Bounds on ground-state correlations in the Kondo–Hubbard model on the triangular tube at n = 4/3

Spin-½ electrons move on an infinite one-dimensional lattice with sites A, B and C in each cell. Each site i also has a localized spin ½, labelled i′. Each cell's bonds, with the far end's cell offset in brackets, are of two types:
  α (legs): A–A(1), B–B(1), C–C(1), with t = 1
  β (rungs): A–B, A–C, B–C, with t = 1.5
Each site has four bonds.

  H = −Σ_bonds t T_ij + Σ_sites [U d_i + J_K S_i·S_i′],

with T_ij = Σ_σ (c†_iσ c_jσ + h.c.), n_i = n_i↑ + n_i↓, d_i = n_i↑ n_i↓ and S_i the spin at i. Here U = 2 and J_K = 0.5. There are n = 4/3 electrons per site, or 4 per cell, and e is the ground-state energy per site. What can be proved about ⟨d(A0)⟩ and ⟨S(A0)·S(A0′)⟩ and about other local means, in any ground state averaged over the translations and point symmetries of H? Sites are named by position, so B1 is site B of cell 1.

Bounds and proved ranges are rounded outwards (lower ends down, upper ends up), and a tiny safety margin can shift even round values. Percentages and ratios come from the printed numbers.

Averaging also over spin rotations changes none of the means bounded here. The state's expectation values (moments) have the given density, and obey four more kinds of constraint. Minimizing and maximizing a mean over all symmetric moments that do so is a semidefinite program, whose dual certifies the range.

Positivity: ⟨O†O⟩ ≥ 0 for every O on one bond, and for all linear combinations of the following. Operators are taken from windows: those of radius 0 to 2, counted in bonds, around the site A0 hold 1, 5 and 11 sites. The largest supplies c_i; {b_i, S_i′ c_i}. That of radius 1 supplies S_i; {n_i, n_i², S_i S_i′}; c_i c_i; c†_i c_j; c_i c_j; ñ_i c_j; S_i c_j; c†_i c_j c_j; S_i S_j; S_i c_l. Here a pair i, j is a bond; l is two bonds from i; ñ_i = n_i − 1; b_iσ = (2n_i,−σ − 1)c_iσ. Adjoints and all spin components are included, and an index may be primed. These involve 815 moments and give e ≥ −1.1011.

Energy: a ground state lies below every trial state. Uncorrelated sites, filled at random so as to minimize just the on-site terms, have energy 5/12. A Fermi sea among frozen local spins (hardly any net spin) gives e ≤ −0.9817. Matrix-product states of bond dimension 16, 40 and 100 give e ≤ −0.8871, −0.9993 and −1.0121. So the moments' energy is held below −1.0121.

Stationarity: ⟨[H, O]⟩ = 0 for every number-conserving O. A search among O of low degree gave 22 independent equations with no new moments, raising the bound to −1.1007.

Stability: the state is a ground state of H − μN for some chemical potential μ, so ⟨O†[H − μN, O]⟩ ≥ 0. This is imposed for linear combinations of one-site operators from the window of radius 1. Since μ is unknown, they have to conserve N. For Hermitian O it is the sum rule ⟨[O, [H, O]]⟩ ≥ 0, and with X_ij = Σ_σ (c†_iσ c_jσ + h.c.) n_i,−σ:
  O = n(A0) gives 3⟨T(A0,B0)⟩ + 2⟨T(A0,A1)⟩ ≥ 0;
  O = d(A0) gives 3⟨X(A0,B0)⟩ + 2⟨X(A0,A1)⟩ ≥ 0;
  O = Sᶻ(A0) gives −(1/3)⟨S(A0)·S(A0′)⟩ + 0.75⟨T(A0,B0)⟩ + 0.5⟨T(A0,A1)⟩ ≥ 0.

The table has the proved ranges as constraints are added, and then as some are weakened again.
constraints | ⟨d(A0)⟩ | ⟨S(A0)·S(A0′)⟩ | seconds
single bonds and energy | 0.333 to 0.623 | −0.489 to 0.167 | 0.2
positivity and energy | 0.356 to 0.461 | −0.291 to 0.077 | 8
+ stationarity | 0.372 to 0.445 | −0.260 to 0.062 | 7
+ stability | 0.372 to 0.445 | −0.260 to −0.020 | 7
all four, with the mean-field ceiling −0.9817 | 0.367 to 0.451 | −0.284 to −0.020 | 7
no energy ceiling | 0.333 to 0.667 | −0.459 to 0.001 | 6
no energy ceiling and no stability | 0.333 to 0.667 | −0.460 to 0.167 | 5
For ⟨d(A0)⟩, stationarity narrows the range by 30%. With no ceiling it is 4.6 times as wide. For ⟨S(A0)·S(A0′)⟩, stationarity narrows the range by 13%, and stability then narrows it by 25%. With no ceiling it is 1.9 times as wide, and there stability cuts 27% of the range.

With all constraints, and P_ij = c†_i↑ c†_i↓ c_j↓ c_j↑ + h.c., the proved ranges are these, beside uncertified values.
mean | bonds apart | proved range | best trial state | mean field
⟨d(A0)⟩ | 0 | 0.372 to 0.445 | 0.406 | 0.431
⟨T(A0,A1)⟩ | 1 | 0.663 to 0.989 | 0.779 | 0.813
⟨T(A0,B0)⟩ | 1 | 0.526 to 0.666 | 0.659 | 0.667
⟨T(B0,A1)⟩ | 2 | −0.484 to −0.312 | −0.389 | −0.407
⟨T(A0,A2)⟩ | 2 | −0.298 to 0.276 | 0.00002 | 0.000
⟨S(A0)·S(A0′)⟩ | 0 | −0.260 to −0.020 | −0.110 | −0.059
⟨S(A0′)·S(A1′)⟩ | 1 | −0.500 to 0.250 | −0.246 | −0.250
⟨S(A0)·S(B0)⟩ | 1 | −0.108 to 0.028 | −0.025 | −0.026
⟨S(A0)·S(A1)⟩ | 1 | −0.173 to −0.001 | −0.089 | −0.076
⟨S(A0′)·S(B0′)⟩ | 1 | −0.251 to 0.250 | 0.244 | 0.250
⟨S(B0)·S(A1)⟩ | 2 | −0.135 to 0.047 | −0.034 | −0.029
⟨S(A0)·S(A2)⟩ | 2 | −0.188 to 0.112 | 0.018 | 0.015
⟨n(A0) n(A1)⟩ | 1 | 1.573 to 1.822 | 1.713 | 1.695
⟨n(A0) n(B0)⟩ | 1 | 1.646 to 1.828 | 1.716 | 1.715
⟨n(A0) n(A2)⟩ | 2 | 1.494 to 2.060 | 1.771 | 1.774
⟨P(A0,B0)⟩ | 1 | −0.021 to 0.115 | 0.035 | 0.049

The sign of the spin correlation is antiferromagnetic for ⟨S(A0)·S(A0′)⟩ and ⟨S(A0)·S(A1)⟩, and left open for ⟨S(A0′)·S(A1′)⟩, ⟨S(A0)·S(B0)⟩, ⟨S(A0′)·S(B0′)⟩, ⟨S(B0)·S(A1)⟩ and ⟨S(A0)·S(A2)⟩. The ranges exclude the mean-field value of ⟨T(A0,B0)⟩. The energy itself is known to 6.2% of the 1.4288 gained over the uncorrelated sites: −1.1007 ≤ e ≤ −1.0121.